Symmetry sectors of the spin-1/2 XXZ model on a graph of six sites and ten bonds

The bonds ⟨ij⟩ are 1–2, 1–3, 2–3, 2–4, 2–5, 3–4, 3–5, 4–5, 4–6, 5–6. H = Σ J [SᵢˣSⱼˣ + SᵢʸSⱼʸ + Δ SᵢᶻSⱼᶻ], in the sector whose total Sᶻ is N below its maximum. Enclose the lowest eigenvalue E₀, and find its symmetry, for
  (a) N = 3; J = 4; Δ = 2
  (b) N = 3; J = 4 on 2–4, 2–5, 3–4, 3–5 and 8 elsewhere; Δ = 3

Bounds are rounded outwards (lower ones down, upper ones up).

(a) Split the 20 states by their signs under the site swap (1 6)(2 4)(3 5), the site swap (1 6)(2 5)(3 4) and ↑ ↔ ↓. In a sector, the amplitudes of a few configurations fix the rest, and each row below gives Hψ at one of them.

Sector (+ + +), on ↓↓↓↑↑↑, ↓↓↑↓↑↑, ↓↓↑↑↓↑, ↓↓↑↑↑↓, ↓↑↑↓↓↑: [[4, 4, 4, 0, 0], [2, −4, 4, 4, 2], [2, 4, −4, 4, 2], [0, 2, 2, 2, 2], [0, 4, 4, 8, −12]]. Its characteristic polynomial is x⁵ + 14x⁴ − 80x³ − 1184x² + 512x + 14336 = (x + 8)(x⁴ + 6x³ − 128x² − 160x + 1792). At x = −13.8 − u, x⁴ + 6x³ − 128x² − 160x + 1792 is u⁴ + 49.2u³ + 766.24u² + 3711.568u + 122.6416, which has no zero for u ≥ 0, and at x = −13.7 it has the other sign, −240.9019. The factor x + 8 vanishes at −8. So the lowest root lies between −13.8 and −13.7.

Sector (+ + −), on ↓↓↑↑↑↓: one level, 2.

Sector (+ − +), on ↓↓↑↑↓↑, ↓↓↑↑↑↓: [[−4, 4], [2, −6]]. Each diagonal entry, less the sizes of the rest of its row, gives the start of a Gershgorin disc: −8, −8. So no level is below −8.

Sector (+ − −), on ↓↓↑↓↑↑, ↓↓↑↑↑↓: [[−4, 4], [2, −6]]. Gershgorin's discs start at −8, −8. So no level is below −8.

Sector (− + +), on ↓↓↑↓↑↑, ↓↓↑↑↑↓: [[−4, 4], [2, −6]]. Gershgorin's discs start at −8, −8. So no level is below −8.

Sector (− + −), on ↓↓↑↑↓↑, ↓↓↑↑↑↓: [[−4, 4], [2, −6]]. Gershgorin's discs start at −8, −8. So no level is below −8.

Sector (− − +), on ↓↓↑↑↑↓: one level, −6.

Sector (− − −), on ↓↓↓↑↑↑, ↓↓↑↓↑↑, ↓↓↑↑↓↑, ↓↓↑↑↑↓, ↓↑↑↓↓↑: [[4, 4, 4, 0, 0], [2, −4, 4, 4, 2], [2, 4, −4, 4, 2], [0, 2, 2, −6, −2], [0, 4, 4, −8, −12]]. Its polynomial is x⁵ + 22x⁴ + 48x³ − 1056x² − 4608x − 2048 = (x + 8)(x⁴ + 14x³ − 64x² − 544x − 256). At x = −15.94 − u, x⁴ + 14x³ − 64x² − 544x − 256 is u⁴ + 49.76u³ + 791.0216u² + 4032.53…u + 11.18…, and at x = −15.93 it is about −29.06. The factor x + 8 vanishes at −8. So the lowest root lies between −15.94 and −15.93.

So −15.94 ≤ E₀ ≤ −15.93, in sector (− − −). Every level of the other sectors is at least 2.13 higher. A bound from the fully symmetric sector alone would have been false.

(b) Split the 20 states by their signs under the site swap (1 6)(2 4)(3 5), the site swap (1 6)(2 5)(3 4) and ↑ ↔ ↓.

Sector (+ + +), on ↓↓↓↑↑↑, ↓↓↑↓↑↑, ↓↓↑↑↓↑, ↓↓↑↑↑↓, ↓↑↑↓↓↑: [[24, 4, 4, 0, 0], [2, −12, 8, 8, 2], [2, 8, −12, 8, 2], [0, 4, 4, −4, 4], [0, 4, 4, 16, −24]]. Its polynomial is x⁵ + 28x⁴ − 560x³ − 18368x² − 32256x + 942080 = (x + 20)(x⁴ + 8x³ − 720x² − 3968x + 47104). At x = −26.9 − u, x⁴ + 8x³ − 720x² − 3968x + 47104 is u⁴ + 99.6u³ + 2976.06u² + 25725.796u + 734.5601, and at x = −26.8 it is −1808.3584. The factor x + 20 vanishes at −20. So the lowest root lies between −26.9 and −26.8.

Sector (+ + −), on ↓↓↑↑↑↓: one level, −4.

Sector (+ − +), on ↓↓↑↑↓↑, ↓↓↑↑↑↓: [[−12, 8], [4, −16]]. Gershgorin's discs start at −20, −20. So no level is below −20.

Sector (+ − −), on ↓↓↑↓↑↑, ↓↓↑↑↑↓: [[−12, 8], [4, −16]]. Gershgorin's discs start at −20, −20. So no level is below −20.

Sector (− + +), on ↓↓↑↓↑↑, ↓↓↑↑↑↓: [[−12, 8], [4, −16]]. Gershgorin's discs start at −20, −20. So no level is below −20.

Sector (− + −), on ↓↓↑↑↓↑, ↓↓↑↑↑↓: [[−12, 8], [4, −16]]. Gershgorin's discs start at −20, −20. So no level is below −20.

Sector (− − +), on ↓↓↑↑↑↓: one level, −12.

Sector (− − −), on ↓↓↓↑↑↑, ↓↓↑↓↑↑, ↓↓↑↑↓↑, ↓↓↑↑↑↓, ↓↑↑↓↓↑: [[24, 4, 4, 0, 0], [2, −12, 8, 8, 2], [2, 8, −12, 8, 2], [0, 4, 4, −12, −4], [0, 4, 4, −16, −24]]. Its polynomial is x⁵ + 36x⁴ − 368x³ − 21568x² − 152064x + 81920 = (x + 20)(x⁴ + 16x³ − 688x² − 7808x + 4096). At x = −30.1 − u, x⁴ + 16x³ − 688x² − 7808x + 4096 is u⁴ + 104.4u³ + 3303.26u² + 31985.524u + 301.6241, and at x = −30.09 it is about −17.90. The factor x + 20 vanishes at −20. So the lowest root lies between −30.1 and −30.09.

So −30.1 ≤ E₀ ≤ −30.09, in sector (− − −). Every level of the other sectors is at least 3.19 higher. A bound from the fully symmetric sector alone would have been false.